Temple's bound by hand for the lowest Pᵉ level of charges −1, −1, +3 with masses 4, 1, ∞

Particles 1, 2 and 3 have charges −1, −1, +3 and masses 4, 1, ∞, and move in continuous space. With ħ = 1,
H = p₁²/8 + p₂²/2 − 3/r₁ − 3/r₂ + 1/r₁₂,
where r₁ and r₂ are measured from particle 3.
The Pᵉ sector has L = 1 and even parity. It has no s orbitals, so its continuum starts at E∞ = −4.5, the 2p energy of the pair (1, 3). Enclose its lowest level E₁ with a single exponential, relative to the binding energy B = E∞ − E₁.

Bounds are rounded outwards (lower ones down, upper ones up). Gaps and the final percentages come from the printed numbers.

The next level. Removing the positive term 1/r₁₂ lowers the first levels to −5.625 (2p2p), −5 (2p3p), −4.78125 (2p4p) and −4.68 (2p5p). On 2p2p, 2p3p and 2p4p, r₁₂ has the matrix D ≈ [1.727, −0.5756, −0.2388; −0.5756, 4.194, −1.246; −0.2388, −1.246, 7.682], and by Cauchy–Schwarz 1/r₁₂ is at least the operator that is D⁻¹ on them and 0 elsewhere (Bazley's projection). Adding D⁻¹ to their energies gives [−5.00963, 0.09470, 0.03449; 0.09470, −4.73492, 0.04594; 0.03449, 0.04594, −4.64255], with eigenvalues −5.0401, −4.7363 and −4.6108. 2p5p and the higher states stay put, so, rounding down, E₂ ≥ −4.737. With no level in between, (H − E₁)(H + 4.737) ≥ 0, which is Temple's E₁ ≥ ⟨H⟩ − σ²/(−4.737 − ⟨H⟩) for a state with ⟨H⟩ < −4.737 and variance σ².

An uncorrelated function. Take φ = A exp(−6r₁ − r₂), with wⱼ = xⱼ + iyⱼ, A = w₁z₂ − z₁w₂ and θᵢ the angle at particle i:
Hφ/φ = −5 − 1/r₂ + 1/r₁₂.
Here ⟨1/r₂⟩ = 0.5 and ⟨1/r₁₂⟩ = 8193/16807, so ⟨H⟩ ≈ −5.00000 − 0.50000 + 0.48748 = −5.01252, which rounds up to −5.0125. Also ⟨1/r₁₂²⟩ ≈ 0.31127, ⟨1/r₂²⟩ = 1/3 and ⟨1/(r₂r₁₂)⟩ = 1515/4802. The covariances of 1/r₂ and 1/r₁₂ are
[0.083333, 0.071756; 0.071756, 0.073638].
Weighted by the coefficients in Hφ/φ, the diagonal gives 0.08333 + 0.07364 and the cross terms −0.14351, so σ² ≈ 0.01346. Subtracting 0.01346/0.2755 gives −5.0614 ≤ E₁ ≤ −5.0125.

A correlated function. Take φ = A exp(−6r₁ − 1.2r₂ + 0.1r₁₂):
Hφ/φ = −5.22625 − 0.6/r₂ + 0.75/r₁₂ + 0.15 cos θ₁ + 0.12 cos θ₂.
Here ⟨1/r₂⟩ ≈ 0.55149, ⟨1/r₁₂⟩ ≈ 0.53207, ⟨cos θ₁⟩ ≈ 0.19402 and ⟨cos θ₂⟩ ≈ 0.97012, so ⟨H⟩ ≈ −5.226250 − 0.330894 + 0.399053 + 0.029103 + 0.116414 = −5.012574, which rounds up to −5.01257. The covariances of 1/r₂, 1/r₁₂, cos θ₁ and cos θ₂ are
[0.1022, 0.08468, 0.02823, −0.01177; 0.08468, 0.08610, −0.002066, −0.01033; 0.02823, −0.002066, 0.1934, −0.003444; −0.01177, −0.01033, −0.003444, 0.003467].
Weighted by the coefficients in Hφ/φ, the diagonal gives 0.03679 + 0.04843 + 0.00435 + 0.00005 and the cross terms −0.08205, so σ² ≈ 0.00757. Subtracting 0.00757/0.27557 gives −5.0401 ≤ E₁ ≤ −5.01257.

For scale, a separate calculation with 91 Hylleraas terms gives −5.015146 ≤ E₁ ≤ −5.015125, whose upper end gives B ≈ 0.515. These are several choices of exp(−αr₁ − βr₂ + γr₁₂), some tuned on a coarse grid:
choice | α, β, γ | E₁ ≤ | σ² | E₁ ≥ | gap/B
hydrogenic | 6, 1.5, 0 | −4.9136 | 0.1484 | −5.754 | 1.6
tuned for ⟨H⟩ at γ = 0 | 6, 1, 0 | −5.0125 | 0.01346 | −5.0614 | 0.095
tuned for Temple at γ = 0 | 6, 1, 0 | −5.0125 | 0.01346 | −5.0614 | 0.095
tuned for ⟨H⟩ | 6, 1.1, 0.05 | −5.0140 | 0.00865 | −5.0453 | 0.061
tuned for Temple | 6, 1.2, 0.1 | −5.01257 | 0.00757 | −5.0401 | 0.053
exact cusps | 6, 1.5, 0.4 | −4.9976 | 0.06655 | −5.253 | 0.50

One more term, ψ = (1 + t f) A exp(−6r₁ − 1.2r₂ + 0.1r₁₂), with t chosen for the lower bound:
f | t | E₁ ≤ | σ² | E₁ ≥ | gap/B
r₁₂ | 0.018 | −5.0133 | 0.007075 | −5.0390 | 0.050
r₁r₂ cos θ₃ | 0.015 | −5.0127 | 0.00680 | −5.0374 | 0.048
r₂ | 0.041 | −5.0140 | 0.00682 | −5.0387 | 0.048
r₂² | 0.035 | −5.01146 | 0.00647 | −5.0351 | 0.046
The table leaves out f = r₁₂², (r₁ − r₂)², r₁r₂, r₁ and (r₁₂ − r₂), each of which removes under 3% of the lower bound's error. For f = r₂², in Lehmann's form, E₁ ≥ −4.737 + ‖(H + 4.737)ψ‖²/⟨ψ|H + 4.737|ψ⟩ ≈ −4.737 − (0.08351 + 1.021t + 4.155t²)/(0.2756 + 3.694t + 10.07t²), which at t = 0.035 is at least −5.0351.

Measured from −5.015125, that function's upper bound is 0.71% of B higher and its lower bound 3.9% lower, against 120% without repulsion. Bazley's small matrix itself gives E₁ ≥ −5.041, which is 5.0% lower.